Stability against breakup of charges (−2, −3, +4, +1) of masses (10, 10, 5, 1) in a plane

Four point charges move in a continuous plane, with H = Σ pᵢ²/2mᵢ + Σᵢ<ⱼ qᵢqⱼ/rᵢⱼ and ħ = 1. Particles 1 to 4 have charges −2, −3, +4, +1 and masses 10, 10, 5, 1. E is the bottom of the spectrum, at zero total momentum. Labels such as 13 name groups of particles. Is there a bound state, and by how much?

All bounds are rounded outwards (lower ones down, upper ones up). Percentages come from the printed numbers and, except the first trial function's, are rounded down.

By the HVZ theorem the continuum starts at the lowest breakup into two fragments. A trial energy proves binding only against lower bounds on those. A fragment with no attraction counts as 0, and a pair with attraction −g/r and ν = 1/mᵢ + 1/mⱼ has −2g²/ν. Triples are bounded below by a verified local energy (Barta) or by their pairs. Upper bounds come from Gaussians or from their own breakups. Rounded outwards:
13: g = 8, ν = 0.3, energy [−426.67, −426.66]
14: g = 2, ν = 1.1, energy [−7.28, −7.27]
23: g = 12, ν = 0.3, energy −960
24: g = 3, ν = 1.1, energy [−16.37, −16.36]
123: [−1054.62, −1047.52], at least 9.1% below its pair 23
124: [−16.40, −16.36], not shown to be below its pair 24
134: [−427.40, −426.66], not shown to be below its pair 13
234: [−961.61, −960.00], not shown to be below its pair 23

The breakups are:
fragments | their charges | energy
123 + 4 | −1, +1 | [−1054.62, −1047.52]
14 + 23 | −1, +1 | [−967.28, −967.27]
234 + 1 | +2, −2 | [−961.61, −960.00]
13 + 24 | +2, −2 | [−443.04, −443.02]
134 + 2 | +3, −3 | [−427.40, −426.66]
124 + 3 | −4, +4 | [−16.40, −16.36]
12 + 34 | −5, +5 | 0
The lowest is 123 + 4. If the lowest breakup has oppositely charged fragments, their 1/r tail binds them. Here every breakup is of that type. So the system is bound whatever a trial function gives.

A first trial function is exp(−Σ aᵢⱼrᵢⱼ²), with a₁₃ = 94, a₁₄ = 0.91, a₂₃ = 2500, a₂₄ = 0.77 and the rest zero. Its kinetic energy is Σaν ≈ (94 × 0.3 + 0.91 × 1.1 + 2500 × 0.3 + 0.77 × 1.1) ≈ 780. Each ⟨1/r⟩ is √(2π/Ω), where Ω is the pair's resistance in a network of conductances aᵢⱼ: Ω₁₂ = 0.01099, Ω₁₃ = 0.01059, Ω₁₄ = 0.5975, Ω₂₃ = 3.999×10⁻⁴, Ω₂₄ = 0.5985, Ω₃₄ = 0.5984. The potential energy is 6 × 23.91 − 8 × 24.36 − 2 × 3.243 − 12 × 125.3 − 3 × 3.240 + 4 × 3.240 ≈ −1558. The total, about −778, is 26% short of −1054.62.

Sums of such Gaussians, with every aᵢⱼ locally optimized as a random search adds terms, under a growing cap on their widths, give in ball arithmetic the upper bounds U. Margins are relative, and rounded down.
Gaussians | U | margin below −1054.62 | below −1047.52 (no proof) | seconds
1 | −790 | −25.1% | −24.6% | 0.03
3 | −983 | −6.80% | −6.16% | 0.1
8 | −1038 | −1.58% | −0.909% | 0.4
20 | −1048.35 | −0.595% | 0.0792% | 0.9
60 | −1049.39 | −0.496% | 0.178% | 2.5
200 | −1049.55 | −0.481% | 0.193% | 9.7

The system is bound, as argued above. But U doesn't get below −1054.62, so no least binding energy is proved. A separate splitting of H into triples gives E ≥ −1060.5, so the binding energy is at most 13.0.

In the last trial state (⟨1/r⟩ is rounded so as to raise the energy, and ⟨r⟩ is uncertified):
pairs | qᵢqⱼ | ⟨1/r⟩ | ⟨r⟩ | ⟨r⟩ of the pair alone
12 | +6 | 51.344 | 0.0319 | –
13 | −8 | 70.415 | 0.0299 | 0.0188
14 | −2 | 3.9748 | 0.505 | 0.275
23 | −12 | 153.31 | 0.0133 | 0.0125
24 | −3 | 3.9306 | 0.505 | 0.183
34 | +4 | 3.9064 | 0.505 | –